Example 1. Bounds on the energy as C–F minus C–O6 changes: [F···CH₃···OOH]⁻ with C 1.37 Å from F and 3.60 Å from O6 (singlet), in the valence orbitals of 6-31G

The reacting complex [F···CH₃···OOH]⁻, with C 1.37 Å from F and 3.60 Å from O6, in a straight line. Its nuclei are fixed at these points, in Å:
C 0.086 1.569 0
H2 −0.861 1.05 0
H3 0.65 1.317 −0.886
H4 0.65 1.317 0.886
F −0.153 2.918 0
O6 0.712 −1.976 0
O7 −0.604 −2.511 0
H8 −0.436 −3.462 0
We keep 28 electrons in 20 localized RHF/6-31G valence orbitals, freeze 8 core electrons and leave out everything beyond the span of the intrinsic atomic orbitals (built on a minimal ANO-RCC basis). They are 14 filled and 6 empty valence. We vary C–F minus C–O6, and find the orbitals anew at each point.

At each point H is the Hamiltonian in those orbitals, defined by its integrals rounded to doubles, and E₀ is its lowest singlet energy, in this finite basis and not the continuum. Energies are in millihartree, measured from −289.09781 hartree. Hartree–Fock means the solution that our iterations reach, which need not be the lowest. Bounds are proved, rounding errors included, and other numbers are only computed. The bounds are rounded outwards, and the windows between them come from the printed numbers. A solve can stop short of its optimum, usually by under 0.1 millihartree, so two solves of the same program can differ slightly.

A lower bound L comes from a semidefinite program that writes H − L as a sum of squares, plus terms that vanish at this electron number and spin. The P, Q and G conditions supply the squares O†O in which O is a sum of terms a_p a_q (P), of terms a†_p a†_q (Q), or of terms a†_p a_q and a constant (G). The T2′ condition supplies (C + u)†(C + u) + (C + v)(C + v)†, whose three-body parts cancel. Here C is a sum of cubic terms a†_p a_q a_r, and u and v are sums of single annihilators. The T1 condition supplies C†C + CC† with C a sum of terms a_p a_q a_r. For a singlet, T1 and T2′ each split by the spin of C, into a doublet and a quartet part. The quartet part of T2′ has no u or v, so it is plain T2. The dual program minimizes the energy over one- and two-electron density matrices that give the vanishing terms a zero mean and no allowed square a negative one. No real state need have these relaxed density matrices. A square's mean is a quadratic form in its coefficients, so each condition says that this form's matrix has no negative eigenvalue. To write it, we normal-order the terms with respect to Hartree–Fock, and count distinct products of spin-orbital operators as orthonormal.

In the tables of lower bounds, each row adds its own conditions to P, Q and G. T2′ there means its doublet part. Some rows restrict the index triples pqr of C, but not u and v. Occupied means filled in Hartree–Fock. Before the bound comes the lowest eigenvalue of the added matrix at the relaxed density matrices of P, Q and G (in the last row, of T1 and the T2 quartet at those of T2′), in thousandths. A negative eigenvalue is a violation, and any above −0.05 is shown as 0.

Upper bounds come from selected-CI trial states of up to about a million determinants. For each state we try two or more choices of orbitals and starting point, suggested by a rough solve with the whole T2′ doublet, and keep the most promising. The number in brackets after each upper bound is the state's second-order perturbation correction, which estimates how far the bound is from the truth, unless the search has missed a lower state. Where a second-order correction has too many terms to sum, we estimate it from a random sample of them. After the rough solve, each solve starts near the trial state's density matrices or from an earlier solution, so a relaxed value that hardly affects the lower bound can stay too close to the trial state's.

To gauge the correlation, we look at some of the strongest pair excitations, which move both electrons of a filled orbital i to an empty one a. Each couples to Hartree–Fock by K = (ia|ia) and lies Δ above it, so mixing in that one alone changes the energy by Δ/2 − √(Δ²/4 + K²). We also test some standard approximations, for the same H, against the bounds, and round them towards the bounds. The Hartree–Fock and coupled-cluster equations have several solutions, and we give the ones that our iterations reach. Our Hartree–Fock solution need not be the lowest, and the approximations' errors depend on it. We seek an unrestricted Hartree–Fock solution from ten random starts, go on with the most promising, and give it wherever it converges to more than 0.1 below the restricted one. We discard a search that doesn't converge, even if it has already gone far lower.

At −2.23 Å.
Hartree–Fock gives 0.0.
Pair excitations: σ(O6–O7) → σ*(O6–O7) has K = 208 and Δ = 1666, which give −25.6; σ(O7–H8) → σ*(O7–H8) has K = 187 and Δ = 1987, which give −17.4.
Approximations: MP2 −109.4, CCSD −149.5, CCSD(T) −150.4.
The trial state has the natural occupations …, 1.97, 1.95, 0.06, 0.03, …, and gives E₀ ≤ −150.6 (0.00).
conditions | T2′ triples | lowest eigenvalue | E₀ ≥ | window
P, Q and G alone | 0 | – | −175.7 | 25.1
T2 quartet | – | −8.8 | −160.3 | 9.7
T2′ with a repeated index | 1160 | −19.7 | −166.6 | 16.0
T2′ with p empty and q and r occupied, or the reverse | 1680 | −12.1 | −161.6 | 11.0
T2′ with q and r occupied | 3920 | −11.7 | −167.1 | 16.5
T2′ in full | 8000 | −26.3 | −151.1 | 0.5
T2′, T1 and the T2 quartet | – | 0 | −151.1 | 0.5
Too high: MP2 by at least 41.2, CCSD by at least 1.1 and CCSD(T) by at least 0.2.

At −1.19 Å, where the nuclei that differ from the full geometry above are at C 0.256 0.604 0; H2 −0.724 0.15 0; H3 0.818 0.423 −0.904; H4 0.818 0.423 0.904; F 0.007 2.012 0.
Hartree–Fock gives −10.0.
Pair excitations: σ(O6–O7) → σ*(O6–O7) has K = 209 and Δ = 1649, which give −26.1; σ(O7–H8) → σ*(O7–H8) has K = 187 and Δ = 2000, which give −17.3.
Approximations: MP2 −120.0, CCSD −160.3, CCSD(T) −161.2.
The trial state has the natural occupations …, 1.97, 1.95, 0.06, 0.03, …, and gives E₀ ≤ −161.5 (−0.01).
conditions | T2′ triples | lowest eigenvalue | E₀ ≥ | window
P, Q and G alone | 0 | – | −188.7 | 27.2
T2 quartet | – | −9.2 | −172.7 | 11.2
T2′ with a repeated index | 1160 | −17.5 | −178.8 | 17.3
T2′ with p empty and q and r occupied, or the reverse | 1680 | −12.6 | −174.0 | 12.5
T2′ with q and r occupied | 3920 | −12.7 | −178.1 | 16.6
T2′ in full | 8000 | −26.9 | −162.1 | 0.6
T2′, T1 and the T2 quartet | – | 0 | −162.1 | 0.6
Too high: MP2 by at least 41.5, CCSD by at least 1.2 and CCSD(T) by at least 0.3.

At −0.55 Å, where the nuclei that differ from the full geometry above are at C 0.345 0.102 0; H2 −0.683 −0.228 0; H3 0.897 0.051 −0.927; H4 0.897 0.051 0.927; F 0.074 1.638 0.
Hartree–Fock gives 5.4.
Pair excitations: σ(O6–O7) → σ*(O6–O7) has K = 212 and Δ = 1621, which give −27.3; σ(O7–H8) → σ*(O7–H8) has K = 186 and Δ = 2019, which give −17.0.
Approximations: MP2 −107.8, CCSD −147.8, CCSD(T) −149.2.
The trial state has the natural occupations …, 1.97, 1.95, 0.06, 0.03, …, and gives E₀ ≤ −149.6 (−0.01).
conditions | T2′ triples | lowest eigenvalue | E₀ ≥ | window
P, Q and G alone | 0 | – | −181.2 | 31.6
T2 quartet | – | −9.2 | −164.2 | 14.6
T2′ with a repeated index | 1160 | −14.0 | −169.3 | 19.7
T2′ with p empty and q and r occupied, or the reverse | 1680 | −13.4 | −166.4 | 16.8
T2′ with q and r occupied | 3920 | −13.0 | −168.8 | 19.2
T2′ in full | 8000 | −27.0 | −150.5 | 0.9
T2′, T1 and the T2 quartet | – | −0.2 | −150.5 | 0.9
Too high: MP2 by at least 41.8, CCSD by at least 1.8 and CCSD(T) by at least 0.4.

At −0.09 Å, where the nuclei that differ from the full geometry above are at C 0.394 −0.174 0; H2 −0.67 −0.362 0; H3 0.926 −0.08 −0.935; H4 0.926 −0.08 0.935; F 0.091 1.54 0.
Hartree–Fock gives 21.1.
Pair excitations: σ(O6–O7) → σ*(O6–O7) has K = 216 and Δ = 1570, which give −29.2; σ(O7–H8) → σ*(O7–H8) has K = 186 and Δ = 2046, which give −16.8.
Approximations: MP2 −96.6, CCSD −135.4, CCSD(T) −137.5.
The trial state has the natural occupations …, 1.97, 1.94, 0.06, 0.04, …, and gives E₀ ≤ −137.9 (−0.02).
conditions | T2′ triples | lowest eigenvalue | E₀ ≥ | window
P, Q and G alone | 0 | – | −172.9 | 35.0
T2 quartet | – | −9.4 | −154.9 | 17.0
T2′ with a repeated index | 1160 | −15.5 | −159.5 | 21.6
T2′ with p empty and q and r occupied, or the reverse | 1680 | −14.6 | −158.0 | 20.1
T2′ with q and r occupied | 3920 | −15.9 | −158.9 | 21.0
T2′ in full | 8000 | −27.7 | −139.0 | 1.1
T2′, T1 and the T2 quartet | – | −0.1 | −139.0 | 1.1
Too high: MP2 by at least 41.3, CCSD by at least 2.5 and CCSD(T) by at least 0.4.

At 0.37 Å, where the nuclei that differ from the full geometry above are at C 0.425 −0.351 0; H2 −0.654 −0.393 0; H3 0.926 −0.114 −0.927; H4 0.926 −0.114 0.927; F 0.073 1.638 0.
Hartree–Fock gives 15.5.
Pair excitations: σ(O6–O7) → σ*(O6–O7) has K = 221 and Δ = 1526, which give −31.4; σ(O7–H8) → σ*(O7–H8) has K = 185 and Δ = 2070, which give −16.4.
Approximations: MP2 −104.6, CCSD −144.1, CCSD(T) −146.0.
The trial state has the natural occupations …, 1.97, 1.94, 0.07, 0.04, …, and gives E₀ ≤ −146.4 (−0.02).
conditions | T2′ triples | lowest eigenvalue | E₀ ≥ | window
P, Q and G alone | 0 | – | −182.2 | 35.8
T2 quartet | – | −10.5 | −163.6 | 17.2
T2′ with a repeated index | 1160 | −13.2 | −170.3 | 23.9
T2′ with p empty and q and r occupied, or the reverse | 1680 | −16.0 | −165.6 | 19.2
T2′ with q and r occupied | 3920 | −16.4 | −166.4 | 20.0
T2′ in full | 8000 | −27.7 | −147.6 | 1.2
T2′, T1 and the T2 quartet | – | 0 | −147.6 | 1.2
Too high: MP2 by at least 41.8, CCSD by at least 2.3 and CCSD(T) by at least 0.4.

At 1.01 Å, where the nuclei that differ from the full geometry above are at C 0.448 −0.479 0; H2 −0.629 −0.389 0; H3 0.914 −0.116 −0.904; H4 0.914 −0.116 0.904; F 0.007 2.012 0.
Hartree–Fock gives 3.4.
Pair excitations: σ(O6–O7) → σ*(O6–O7) has K = 224 and Δ = 1503, which give −32.7; σ(O7–H8) → σ*(O7–H8) has K = 184 and Δ = 2089, which give −16.1.
Approximations: MP2 −117.8, CCSD −158.4, CCSD(T) −159.7.
The trial state has the natural occupations …, 1.97, 1.94, 0.07, 0.03, …, and gives E₀ ≤ −160.2 (−0.01).
conditions | T2′ triples | lowest eigenvalue | E₀ ≥ | window
P, Q and G alone | 0 | – | −196.8 | 36.6
T2 quartet | – | −11.0 | −177.2 | 17.0
T2′ with a repeated index | 1160 | −13.9 | −185.9 | 25.7
T2′ with p empty and q and r occupied, or the reverse | 1680 | −16.3 | −177.8 | 17.6
T2′ with q and r occupied | 3920 | −16.1 | −179.0 | 18.8
T2′ in full | 8000 | −28.1 | −161.3 | 1.1
T2′, T1 and the T2 quartet | – | 0 | −161.3 | 1.1
Too high: MP2 by at least 42.4, CCSD by at least 1.8 and CCSD(T) by at least 0.5.

At 2.05 Å, where the nuclei that differ from the full geometry above are at C 0.458 −0.538 0; H2 −0.61 −0.375 0; H3 0.901 −0.108 −0.886; H4 0.901 −0.108 0.886.
Hartree–Fock gives 18.3.
Pair excitations: σ(O6–O7) → σ*(O6–O7) has K = 225 and Δ = 1496, which give −33.1; σ(O7–H8) → σ*(O7–H8) has K = 183 and Δ = 2104, which give −15.8.
Approximations: MP2 −103.9, CCSD −144.7, CCSD(T) −145.9.
The trial state has the natural occupations …, 1.97, 1.94, 0.07, 0.03, …, and gives E₀ ≤ −146.4 (−0.01).
conditions | T2′ triples | lowest eigenvalue | E₀ ≥ | window
P, Q and G alone | 0 | – | −183.4 | 37.0
T2 quartet | – | −10.7 | −163.6 | 17.2
T2′ with a repeated index | 1160 | −14.0 | −172.9 | 26.5
T2′ with p empty and q and r occupied, or the reverse | 1680 | −15.8 | −163.5 | 17.1
T2′ with q and r occupied | 3920 | −15.7 | −165.0 | 18.6
T2′ in full | 8000 | −27.3 | −147.5 | 1.1
T2′, T1 and the T2 quartet | – | 0 | −147.5 | 1.1
Too high: MP2 by at least 42.5, CCSD by at least 1.7 and CCSD(T) by at least 0.5.

The best bounds put the energy relative to −2.23 Å in these intervals.
point | at least | at most
−1.19 Å | −11.5 | −10.4
−0.55 Å | 0.1 | 1.5
−0.09 Å | 11.6 | 13.2
0.37 Å | 3.0 | 4.7
1.01 Å | −10.7 | −9.1
2.05 Å | 3.1 | 4.7
They prove that −1.19 Å is the lowest of these points. They also prove a barrier along this path, since −0.09 Å lies above a point on each side of it. Another path may be lower.

Example 2. Bounds on the energy as H3–B–O–H5 changes: borinic acid with its H3–B–O–H5 dihedral at 180°, in 6-31G

The definitions and methods carry over from above, with every symbol now referring to this example.

Borinic acid (BH₃O, SMILES BO), with its H3–B–O–H5 dihedral at 180°. Its nuclei are fixed at these points, in Å:
B 0.019 0.025 −0.703
O −0.031 −0.113 0.615
H3 −0.125 −0.958 −1.325
H4 0.197 1.067 −1.229
H5 0.083 0.672 1.151
We keep 12 electrons in 22 localized RHF/6-31G orbitals, and freeze 4 core electrons. They are 6 filled, 5 empty valence and 11 outer. We vary H3–B–O–H5, and find the orbitals anew at each point.

Energies are in millihartree, measured from −101.27556 hartree.

Occupied means filled in Hartree–Fock, and outer orbitals are the empty ones beyond the valence shells.

Our Hartree–Fock solution need not be the lowest, and the approximations' errors depend on it.

At 180°.
Hartree–Fock gives 0.0.
Pair excitations: σ(O–H5) → σ*(O–H5) has K = 184 and Δ = 2082, which give −16.1; σ(B–H3) → σ*(B–H3) has K = 141 and Δ = 1672, which give −11.8.
Approximations: MP2 −177.5, CCSD −192.3, CCSD(T) −195.8.
The trial state has the natural occupations …, 1.97, 1.96, 0.03, 0.03, …, and gives E₀ ≤ −196.1 (−0.42).
conditions | T2′ triples | lowest eigenvalue | E₀ ≥ | window
P, Q and G alone | 0 | – | −240.2 | 44.1
T1 | – | −9.0 | −226.4 | 30.3
T2 quartet | – | −8.3 | −222.2 | 26.1
T2′ with at least one index occupied | 6552 | −26.2 | −199.0 | 2.9
T2′ in full | 10648 | −26.5 | −197.7 | 1.6
T2′, T1 and the T2 quartet | – | −0.1 | −197.7 | 1.6
Too high: MP2 by at least 18.6, CCSD by at least 3.8 and CCSD(T) by at least 0.3.

At 150°, where the nuclei that differ from the full geometry above are at H5 0.483 0.493 1.149.
Hartree–Fock gives 5.6.
Pair excitations: σ(O–H5) → σ*(O–H5) has K = 183 and Δ = 2075, which give −16.0; σ(B–H3) → σ*(B–H3) has K = 141 and Δ = 1675, which give −11.8.
Approximations: MP2 −170.9, CCSD −185.8, CCSD(T) −189.2.
The trial state has the natural occupations …, 1.97, 1.96, 0.03, 0.03, …, and gives E₀ ≤ −189.2 (−0.71).
conditions | T2′ triples | lowest eigenvalue | E₀ ≥ | window
P, Q and G alone | 0 | – | −233.9 | 44.7
T1 | – | −8.9 | −220.1 | 30.9
T2 quartet | – | −7.8 | −215.7 | 26.5
T2′ with at least one index occupied | 6552 | −26.5 | −192.4 | 3.2
T2′ in full | 10648 | −26.7 | −191.1 | 1.9
T2′, T1 and the T2 quartet | – | −0.1 | −191.1 | 1.9
Too high: MP2 by at least 18.3 and CCSD by at least 3.4. Between the bounds or within 0.1 of them: CCSD(T).

At 120°, where the nuclei that differ from the full geometry above are at H5 0.742 0.141 1.121.
Hartree–Fock gives 17.8.
Pair excitations: σ(O–H5) → σ*(O–H5) has K = 182 and Δ = 2057, which give −16.0; σ(B–H4) → σ*(B–H4) has K = 140 and Δ = 1675, which give −11.6.
Approximations: MP2 −156.1, CCSD −170.9, CCSD(T) −174.2.
The trial state has the natural occupations …, 1.97, 1.97, 0.03, 0.03, …, and gives E₀ ≤ −174.2 (−0.65).
conditions | T2′ triples | lowest eigenvalue | E₀ ≥ | window
P, Q and G alone | 0 | – | −219.2 | 45.0
T1 | – | −8.6 | −205.3 | 31.1
T2 quartet | – | −7.0 | −200.9 | 26.7
T2′ with at least one index occupied | 6552 | −26.6 | −177.4 | 3.2
T2′ in full | 10648 | −26.9 | −176.1 | 1.9
T2′, T1 and the T2 quartet | – | −0.1 | −176.1 | 1.9
Too high: MP2 by at least 18.1 and CCSD by at least 3.3. Between the bounds or within 0.1 of them: CCSD(T).

At 90°, where the nuclei that differ from the full geometry above are at H5 0.789 −0.293 1.077.
Hartree–Fock gives 24.6.
Pair excitations: σ(O–H5) → σ*(O–H5) has K = 181 and Δ = 2049, which give −15.9; σ(B–H4) → σ*(B–H4) has K = 140 and Δ = 1674, which give −11.6.
Approximations: MP2 −147.6, CCSD −162.1, CCSD(T) −165.2.
The trial state has the natural occupations …, 1.97, 1.97, 0.03, 0.02, …, and gives E₀ ≤ −165.3 (−0.52).
conditions | T2′ triples | lowest eigenvalue | E₀ ≥ | window
P, Q and G alone | 0 | – | −210.2 | 44.9
T1 | – | −8.3 | −196.3 | 31.0
T2 quartet | – | −7.0 | −191.8 | 26.5
T2′ with at least one index occupied | 6552 | −26.4 | −168.4 | 3.1
T2′ in full | 10648 | −26.6 | −167.1 | 1.8
T2′, T1 and the T2 quartet | – | −0.1 | −167.1 | 1.8
Too high: MP2 by at least 17.7, CCSD by at least 3.2 and CCSD(T) by at least 0.1.

At 60°, where the nuclei that differ from the full geometry above are at H5 0.611 −0.692 1.028.
Hartree–Fock gives 18.3.
Pair excitations: σ(O–H5) → σ*(O–H5) has K = 181 and Δ = 2057, which give −15.8; σ(B–H4) → σ*(B–H4) has K = 141 and Δ = 1669, which give −11.8.
Approximations: MP2 −155.4, CCSD −170.2, CCSD(T) −173.4.
The trial state has the natural occupations …, 1.97, 1.97, 0.03, 0.03, …, and gives E₀ ≤ −173.4 (−0.65).
conditions | T2′ triples | lowest eigenvalue | E₀ ≥ | window
P, Q and G alone | 0 | – | −218.4 | 45.0
T1 | – | −8.6 | −204.5 | 31.1
T2 quartet | – | −7.1 | −200.1 | 26.7
T2′ with at least one index occupied | 6552 | −26.5 | −176.6 | 3.2
T2′ in full | 10648 | −26.8 | −175.3 | 1.9
T2′, T1 and the T2 quartet | – | −0.1 | −175.3 | 1.9
Too high: MP2 by at least 18.0 and CCSD by at least 3.2. Between the bounds or within 0.1 of them: CCSD(T).

At 30°, where the nuclei that differ from the full geometry above are at H5 0.257 −0.947 0.988.
Hartree–Fock gives 6.5.
Pair excitations: σ(O–H5) → σ*(O–H5) has K = 183 and Δ = 2073, which give −16.0; σ(B–H4) → σ*(B–H4) has K = 141 and Δ = 1663, which give −11.9.
Approximations: MP2 −169.6, CCSD −184.6, CCSD(T) −187.9.
The trial state has the natural occupations …, 1.97, 1.96, 0.03, 0.03, …, and gives E₀ ≤ −188.0 (−0.64).
conditions | T2′ triples | lowest eigenvalue | E₀ ≥ | window
P, Q and G alone | 0 | – | −232.6 | 44.6
T1 | – | −8.8 | −218.8 | 30.8
T2 quartet | – | −7.7 | −214.4 | 26.4
T2′ with at least one index occupied | 6552 | −26.4 | −191.2 | 3.2
T2′ in full | 10648 | −26.6 | −189.8 | 1.8
T2′, T1 and the T2 quartet | – | −0.1 | −189.8 | 1.8
Too high: MP2 by at least 18.4, CCSD by at least 3.4 and CCSD(T) by at least 0.1.

At 0°, where the nuclei that differ from the full geometry above are at H5 −0.178 −0.992 0.967.
Hartree–Fock gives 1.1.
Pair excitations: σ(O–H5) → σ*(O–H5) has K = 184 and Δ = 2081, which give −16.1; σ(B–H4) → σ*(B–H4) has K = 142 and Δ = 1660, which give −12.1.
Approximations: MP2 −176.0, CCSD −190.9, CCSD(T) −194.4.
The trial state has the natural occupations …, 1.97, 1.96, 0.03, 0.03, …, and gives E₀ ≤ −194.6 (−0.45).
conditions | T2′ triples | lowest eigenvalue | E₀ ≥ | window
P, Q and G alone | 0 | – | −238.7 | 44.1
T1 | – | −9.0 | −224.9 | 30.3
T2 quartet | – | −8.2 | −220.7 | 26.1
T2′ with at least one index occupied | 6552 | −26.1 | −197.6 | 3.0
T2′ in full | 10648 | −26.3 | −196.3 | 1.7
T2′, T1 and the T2 quartet | – | −0.1 | −196.3 | 1.7
Too high: MP2 by at least 18.6, CCSD by at least 3.7 and CCSD(T) by at least 0.2.

The best bounds put the energy relative to 180° in these intervals.
point | at least | at most
150° | 5.0 | 8.5
120° | 20.0 | 23.5
90° | 29.0 | 32.4
60° | 20.8 | 24.3
30° | 6.3 | 9.7
0° | −0.2 | 3.1
They prove that the lowest of these points is 180° or 0°, but don't decide which. They also prove a barrier along this path, since 90° lies above a point on each side of it. Another path may be lower.